Concavity in a coupling for Rydberg atoms with blockade on a Möbius ladder of four rungs

The bonds ⟨ij⟩ are 1–2, 1–5, 1–8, 2–3, 2–6, 3–4, 3–7, 4–5, 4–8, 5–6, 6–7, 7–8. Each atom is 0 or 1 (excited, at energy δ), and bonded atoms are never both excited. Each allowed flip has amplitude −g. Bound the lowest eigenvalue E(δ) over the whole range given, and at its midpoint the ground-state mean O of dH/dδ, which is the number of excited sites.
  (a) g = 1; −5 ≤ δ ≤ −3
  (b) g = 1; −7 ≤ δ ≤ −1
  (c) g = 1; −5 ≤ δ ≤ 1
  (d) g = 3; −3 ≤ δ ≤ −1

Bounds are rounded outwards (lower ones down, upper ones up). Percentages come from the rounded numbers as printed.

(a) No off-diagonal element is positive, so by Perron–Frobenius some ground state is nonnegative and has every symmetry. Up to the site permutations (1 2 3 4 5 6 7 8) and (1 3)(4 8)(5 7), the amplitudes (with their weights) are ψ₁ on 00000000 (1), ψ₂ on 10000000 (8), ψ₃ on 10100000 (8), ψ₄ on 10010000 (8), ψ₅ on 10100100 (8). The weight w counts the configurations that share an amplitude. H is symmetric for the squared norm Σ wψ², and ⟨H⟩ = Σ wψ(Hψ)/Σ wψ². On the amplitudes, H acts as
  (Hψ)₁ = −8ψ₂
  (Hψ)₂ = −ψ₁ + δψ₂ − 2ψ₃ − 2ψ₄
  (Hψ)₃ = −2ψ₂ + 2δψ₃ − ψ₅
  (Hψ)₄ = −2ψ₂ + 2δψ₄ − 2ψ₅
  (Hψ)₅ = −ψ₃ − 2ψ₄ + 3δψ₅

For any positive ψ, the lowest level is a weighted average of the entry-by-entry ratios Hψ/ψ, as the overlap of ψ with that nonnegative ground state shows. So the least ratio is a lower bound (Barta). Barta's bound at the two ends:
  at δ = −5, ψ = (3, 5, 9, 16, 42) gives Hψ = (−40, −78, −142, −254, −671) and E ≥ −671/42 ≥ −15.98
  at δ = −3, ψ = (4, 4, 5, 8, 14) gives Hψ = (−32, −42, −52, −84, −147) and E ≥ −21/2 = −10.5
A minimum of linear functions is concave, so in between E lies above the chord through these bounds: E ≥ −2.28 + 2.74δ.

The trial state (1, 2, 3, 5, 11) gives
  E ≤ [−16 − 272 − 360 − 1040 − 1144 + (32 + 144 + 400 + 2904)δ]/(1 + 32 + 72 + 200 + 968) = (−2832 + 3480δ)/1273,
so −13.240 ≤ E(−4) ≤ −13.15. The midpoint's ground state is a trial state at both ends, so E(midpoint ± s) ≤ E(midpoint) ± sO. Thus (−10.5 + 13.15) ≤ O ≤ (−13.15 + 15.98), or 2.650 ≤ O ≤ 2.830. Numerically (uncertified) E(−4) ≈ −13.162 and O ≈ 2.746, so the range is 6.6% of |O|.

(b) Now
  (Hψ)₁ = −8ψ₂
  (Hψ)₂ = −ψ₁ + δψ₂ − 2ψ₃ − 2ψ₄
  (Hψ)₃ = −2ψ₂ + 2δψ₃ − ψ₅
  (Hψ)₄ = −2ψ₂ + 2δψ₄ − 2ψ₅
  (Hψ)₅ = −ψ₃ − 2ψ₄ + 3δψ₅

Barta's bound at the two ends:
  at δ = −7, ψ = (2, 3, 7, 13, 47) gives Hψ = (−24, −63, −151, −282, −1020) and E ≥ −1020/47 ≥ −21.71
  at δ = −1, ψ = (56, 41, 31, 41, 39) gives Hψ = (−328, −241, −183, −242, −230) and E ≥ −183/31 ≥ −5.91
The chord gives E ≥ −3.279 + 2.633δ, with its left end kept and its slope rounded down.

The trial state (1, 2, 3, 5, 11) gives
  E ≤ [−16 − 272 − 360 − 1040 − 1144 + (32 + 144 + 400 + 2904)δ]/(1 + 32 + 72 + 200 + 968) = (−2832 + 3480δ)/1273,
so −13.811 ≤ E(−4) ≤ −13.15. The ends then give (−5.91 + 13.15)/3 ≤ O ≤ (−13.15 + 21.71)/3, or 2.413 ≤ O ≤ 2.854. Numerically E(−4) ≈ −13.162 and O ≈ 2.746, so the range is 16% of |O|.

(c) Now
  (Hψ)₁ = −8ψ₂
  (Hψ)₂ = −ψ₁ + δψ₂ − 2ψ₃ − 2ψ₄
  (Hψ)₃ = −2ψ₂ + 2δψ₃ − ψ₅
  (Hψ)₄ = −2ψ₂ + 2δψ₄ − 2ψ₅
  (Hψ)₅ = −ψ₃ − 2ψ₄ + 3δψ₅

Barta's bound at the two ends:
  at δ = −5, ψ = (3, 5, 9, 16, 42) gives Hψ = (−40, −78, −142, −254, −671) and E ≥ −671/42 ≥ −15.98
  at δ = 1, ψ = (52, 21, 9, 10, 5) gives Hψ = (−168, −69, −29, −32, −14) and E ≥ −23/7 ≥ −3.29
The chord gives E ≥ −5.405 + 2.115δ.

The trial state (2, 2, 2, 3, 4) gives
  E ≤ [−32 − 192 − 128 − 288 − 256 + (32 + 64 + 144 + 384)δ]/(4 + 32 + 32 + 72 + 128) = (−896 + 624δ)/268,
so −9.635 ≤ E(−2) ≤ −8. The ends then give (−3.29 + 8)/3 ≤ O ≤ (−8 + 15.98)/3, or 1.570 ≤ O ≤ 2.660. Numerically E(−2) ≈ −8.000 and O ≈ 2.328, so the range is 47% of |O|.

(d) Now
  (Hψ)₁ = −24ψ₂
  (Hψ)₂ = −3ψ₁ + δψ₂ − 6ψ₃ − 6ψ₄
  (Hψ)₃ = −6ψ₂ + 2δψ₃ − 3ψ₅
  (Hψ)₄ = −6ψ₂ + 2δψ₄ − 6ψ₅
  (Hψ)₅ = −3ψ₃ − 6ψ₄ + 3δψ₅

Barta's bound at the two ends:
  at δ = −3, ψ = (56, 41, 31, 41, 39) gives Hψ = (−984, −723, −549, −726, −690) and E ≥ −549/31 ≥ −17.71
  at δ = −1, ψ = (45, 27, 17, 21, 16) gives Hψ = (−648, −390, −244, −300, −225) and E ≥ −130/9 ≥ −14.45
The chord gives E ≥ −12.82 + 1.63δ.

The trial state (11, 7, 5, 6, 5) gives
  E ≤ [−1848 − 5544 − 2280 − 3456 − 2040 + (392 + 400 + 576 + 600)δ]/(121 + 392 + 200 + 288 + 200) = (−15168 + 1968δ)/1201,
so −16.080 ≤ E(−2) ≤ −15.9. The ends then give (−14.45 + 15.9) ≤ O ≤ (−15.9 + 17.71), or 1.450 ≤ O ≤ 1.810. Numerically E(−2) ≈ −15.914 and O ≈ 1.667, so the range is 22% of |O|.